Ground state of 17 particles with the inverse-cube repulsion 1/r³ in a hard-walled disc

17 identical classical particles are confined to the disc ρ ≤ 1 in 2 dimensions. Each of the 136 pairs adds v = 1/r³, with r the straight-line distance. Enclose the lowest energy E₀ over all configurations.

Bounds, including the cost of any other n, are rounded outwards (lower ones down, upper ones up). Gaps come from the printed bounds.

The tangent in r² at r = 1.46 gives v ≥ 0.8033 − 0.22612r² (rounded outwards). All points lie in a ball of squared radius 1, so Σ_pairs r² ≤ 289, and E₀ ≥ 43. A regular 17-gon at ρ = 1 has the distances 0.367, 0.722, 1.053, 1.347, 1.596, 1.79, 1.924, 1.991. Unrounded, they give v = 20.15, 2.652, 0.8568, 0.4088, 0.2460, 0.1743, 0.1405, 0.1266, so E₀ ≤ 421.

The best of 600 numerical descents (one mirror line), with its particles grouped by ρ, and with distances and energies from the unrounded positions:
particles | ρ | azimuths φ (°) | nearest r | Σv within
5 | 0.46 | 30 102 174 246 318 | 0.539 | 39.363
12 | 1 | 0 30 60 90 120 150 180 210 240 270 300 330 | 0.51 to 0.52 | 107.529
Pairs between rows add 101.332. The total, verified and rounded up, gives E₀ ≤ 248.23.

Let K(x, x′) = Σ_m K_m(ρ, ρ′) cos m(φ − φ′). If each K_m is a positive semidefinite form in a few functions of ρ, then Σ_ij K, with i = j included, is a sum of squares. Subtracting it and sharing the one-body terms among the pairs gives E₀ ≥ 136 min [v − 2K(x, x′) + W(x) + W(x′)] with W = −K(x, x)/16. With functions adapted to the trial configuration above, a semidefinite program picks K at sampled positions, and the minimum is then bounded rigorously on small cells that cover all positions. Its dual, the relaxed optimum, is a pair distribution that no configuration need have. The table gives its (uncertified) particle count and mean ρ in zones cut midway between the rows above. Gaps are relative to 17a|v′(a)| = 373, with a = 0.515 the median nearest distance.
functions for m = 0, 1, … | relaxed optimum | lower bound | gap | seconds
3 2 1 1 | 1.02 at 0.04, 15.98 at 1 | 120 | 34% | 5.3
4 2 2 2 1 1 | 2.27 at 0.33, 14.73 at 1 | 190.5 | 15% | 5.6
5 4 3 3 2 2 1 1 1 1 | 4.25 at 0.43, 12.75 at 1 | 243.23 | 1.3% | 6.4
7 5 5 4 4 4 3 3 2 2 2 1 1 1 | 4.6 at 0.44, 12.4 at 1 | 247.13 | 0.29% | 11
9 8 7 7 6 6 5 5 4 4 3 3 3 2 2 2 1 1 1 1 | 4.61 at 0.44, 12.39 at 1 | 247.37 | 0.23% | 18

A harmonic costs nothing on a thin ring where its own sum vanishes. On the trial's largest row, the unrounded angles give Σ_ij cos m(φ − φ′) = 5×10⁻⁹, 0.0002, 5×10⁻⁶, 3×10⁻⁷, 0.01, 0, 0.02, 1×10⁻⁶, 3×10⁻⁵, 0.01, 8×10⁻⁷, 143.85, 7×10⁻⁷, 0.01 for m = 1 to 14. Of the best kernel's gap of 0.86 (with shares from unrounded values), 38% is the trial's Σ_ij K, led by m = 0 (29%) and m = 5 (7%). Passing from sampled positions to whole cells loses 16%, and the rest is pairs above the minimum.

The number n of particles with ρ < 0.71875 is 5 in the trial and 4.61 in the best kernel's relaxed optimum. Once n is fixed, pairs with two, one or no particles there can have separate minima. For n = 5 a new kernel gives 10 × 1.97684 + 60 × 1.99897 + 66 × 1.64131 ≥ 248.03. One more kernel is made for n = 0 to 4 together and one for n = 6 to 17 together (46 s in all), and each n takes the best bound from any kernel, the earlier ones included:
n | E, at least
0 to 2 | 266.85
3 | 258.98
4 | 249.17
5 | 248.03
6 | 258.70
7 | 269.66
8 to 17 | 279.40
Every ground state thus has n = 5, and any other n costs at least 0.94 more. In all, 248.03 ≤ E₀ ≤ 248.23, a gap of 0.054% against the tangent's 55%.